The critical coupling of a well with an algebraic tail in four dimensions

(a) A particle in four dimensions has H = p² − λv, with ħ = 1, v = y²(1 + y) and y = 1/(1 + r²). Enclose the coupling λ₁ above which it has a negative level with angular momentum ℓ = 3.
(b) As in (a), with v = y²(1 + 3y).

Bounds are rounded outwards (lower ones down, upper ones up). Gaps and percentages come from the rounded numbers as printed.

(a) Writing ψ = r³Yf(r), with Y a spherical harmonic, makes f a radial function in 10 dimensions, with ∇²f = f″ + 9f′/r and weight r⁹. Below, f, g, h and both sides of the rule for −∇² carry an unwritten factor y⁴, which gives the zero-energy decay. Let G invert f ↦ −∇²f; here −∇² takes yⁿ to (4n + 16)[(n + 5)yⁿ⁺² − nyⁿ⁺¹]. Then 1/λ₁ is the top eigenvalue of the positive Birman–Schwinger operator K = Gv. The trace of K is ∫rv dr/8 = 3/32, so λ₁ ≥ 32/3 > 10.66.

For f > 0 and g = Kf, −∇²g = vf, so Barta's inequality and the Rayleigh quotient of g give inf f/g ≤ λ₁ ≤ ∫vfg/∫vg². Integrals use ∫yⁿ⁺¹/∫yⁿ = (n + 3)/(n + 8) with that factor squared and the weight, in units of ∫y².

With f = 1, vf = y² + y³ and g = (1/480)h, where h = 7 + 4y.
  (7 + 4y)(f/g − 218/5) = 874/5 − 872y/5 ≥ 0
  ∫vfh = 7 + 11/2 + 12/11 = 299/22
  ∫vh² = 49 + 105/2 + 216/11 + 28/11 = 2721/22
So λ₁ ≥ 218/5 = 43.6 and λ₁ ≤ 480·(299/22)/(2721/22) = 47840/907 < 52.75.

So 43.60 ≤ λ₁ ≤ 52.75, a gap of 17% of λ₁ itself. Numerically (uncertified) λ₁ ≈ 52.309. On the same scale the lower bounds 10.66 and 43.60 miss it by 80% and 17%, and the upper by 0.84%.

(b) The trace of K is ∫rv dr/8 = 5/32, so λ₁ ≥ 32/5 = 6.4.

With f = 1, vf = y² + 3y³ and g = (1/160)h, where h = 3 + 4y.
  (3 + 4y)(f/g − 160/7) = 640/7 − 640y/7 = (640/7)(1 − y) ≥ 0
  ∫vfh = 3 + 13/2 + 36/11 = 281/22
  ∫vh² = 9 + 51/2 + 24 + 84/11 = 1455/22
So λ₁ ≥ 160/7 > 22.85 and λ₁ ≤ 160·(281/22)/(1455/22) = 8992/291 < 30.91.

So 22.85 ≤ λ₁ ≤ 30.91, a gap of 27% of λ₁ itself. Numerically (uncertified) λ₁ ≈ 30.195. On the same scale the lower bounds 6.40 and 22.85 miss it by 79% and 24%, and the upper by 2.4%.